Weighted Anderson clusters for the spin-1 Heisenberg J₁–J₂ chain

Each site n ∈ ℤ has a spin Sₙ of length 1 (ħ = 1), and

H = Σₙ [Sₙ·Sₙ₊₁ + 0.75 Sₙ·Sₙ₊₂].

Bound the ground-state energy per site, e, by sharing each coupling among its copies in a finite cluster, equally and then optimally.

Gaps come from the printed, rounded bounds.

If the translates of K add up to H, then e is at least K's lowest level. All bounds are verified and rounded outwards. On S₁S₂S₃, equal shares give

K = (1/2) (S₁·S₂ + S₂·S₃) + (3/4) S₁·S₃.

The sectors of K begin at −1.75 for total spin 0 (1 multiplet), −1.5 for 1 (3), −0.25 for 2 (2) and 1.75 for 3 (1). So e ≥ −1.75.

On S₁…S₄, equal shares give

K = (1/3) (S₁·S₂ + S₂·S₃ + S₃·S₄) + (3/8) (S₁·S₃ + S₂·S₄).

For total spin 0, with S₁ + S₂ of length 0, 1 or 2, the matrix is [[−4/3, −5√3/18, 0], [−5√3/18, −29/24, −5√15/72], [0, −5√15/72, −23/24]]. The sectors of K begin at −1.796 for total spin 0 (3 multiplets), −1.440 for 1 (6), −0.731 for 2 (6), 1/3 for 3 (3) and 1.75 for 4 (1). The lowest is a root of 288λ³ + 1008λ² + 1078λ + 353. So e ≥ −1.796.

The lowest multiplet has ⟨S₁·S₂⟩ = −1.40, ⟨S₂·S₃⟩ = 0.99 and ⟨S₃·S₄⟩ = −1.40. To first order, moving part of a positive coupling to a copy with a higher mean raises the level. Optimizing and rounding gives

K = 0.25 S₁·S₂ + 0.5 S₂·S₃ + 0.25 S₃·S₄ + 0.375 S₁·S₃ + 0.375 S₂·S₄.

The sectors of K begin at −1.5 for total spin 0, −1.5104 for 1, −1.026 for 2, 0.110 for 3 and 1.75 for 4. The lowest is a root of 512λ⁴ + 1728λ³ + 1968λ² + 876λ + 123. So e ≥ −1.511. This cluster's −1.502 in the table below uses the shares before rounding.

Matrix-product states of bond dimension χ give e ≤ −1.103 (χ = 2), −1.177 (χ = 4), −1.209 (χ = 8), −1.236 (χ = 16), −1.241 (χ = 32) and −1.243 (χ = 48). The table has each cluster's lower bound with equal shares, that level's total spin, and the bound with optimized shares. A gap is the distance to −1.243 as a fraction of |e| ≈ 1.243.

cluster | states | equal shares | total spin | gap | optimized | gap | time
S₁S₂S₃ | 27 | −1.75 | 0 | 41% | −1.75 | 41% | 0.01 s
S₁…S₄ | 81 | −1.796 | 0 | 44% | −1.502 | 21% | 0.02 s
S₁…S₅ | 243 | −1.535 | 0 | 23% | −1.352 | 8.8% | 0.06 s
S₁…S₆ | 729 | −1.535 | 0 | 23% | −1.338 | 7.6% | 0.2 s
S₁…S₇ | 2187 | −1.453 | 0 | 17% | −1.322 | 6.4% | 0.5 s
S₁…S₈ | 6561 | −1.437 | 0 | 16% | −1.295 | 4.2% | 1 s
S₁…S₉ | 19683 | −1.403 | 0 | 13% | −1.285 | 3.4% | 3 s

So −1.285 ≤ e ≤ −1.243. The lower bound comes from the row S₁…S₉, whose shares are listed below. Optimized, S₁…S₅ already beats the −1.403 of nine spins with equal shares. On S₁…S₇ optimizing gains 0.131. With the rest kept equal, reweighting Sₙ·Sₙ₊₁ alone recovers 84% of the unrounded gain; Sₙ·Sₙ₊₂ alone, 26% (separate gains need not add up).

On S₁…S₉, the rounded shares below, listed from left to right, prove e ≥ −1.285. At the optimum, some state of the lowest level gives all copies of a term one mean. The means are uncertified.

term | copies' means at equal shares | new shares | common mean at the optimum | trial state
Sₙ·Sₙ₊₁ | −1.43, 0.18, −0.64, −0.33, −0.33, −0.64, 0.18, −1.43 | 0.03, 0.1, 0.17, 0.2, 0.2, 0.17, 0.1, 0.03 | −0.534 | −0.610
Sₙ·Sₙ₊₂ | −1.00, −1.28, −1.11, −1.10, −1.11, −1.28, −1.00 | 0.06, 0.09, 0.15, 0.15, 0.15, 0.09, 0.06 | −1.001 | −0.844

Periodic rings have the uncertified energies per site −1.1877 for 8 sites (above [−1.285, −1.243]), −1.2607 for 9 (inside) and −1.2821 for 10 (inside).

With coupling J on Sₙ·Sₙ₊₂, the cluster S₁…S₄ has these rounded best shares. The upper bounds use χ ≤ 16.

J | equal-share bound | shares of Sₙ·Sₙ₊₁ | Sₙ·Sₙ₊₂ | e ≥ | e ≤
0.375 | −1.341 | 0.25, 0.5, 0.25 | 0.1875, 0.1875 | −1.202 | −1.171
1.125 | −2.438 | 0.25, 0.5, 0.25 | 0.5625, 0.5625 | −2.25 | −1.641
1.5 | −3.133 | 0.5, 0.5, 0 | 0.75, 0.75 | −3 | −2.143
2.25 | −4.582 | 0.25, 0.5, 0.25 | 1.125, 1.125 | −4.5 | −3.152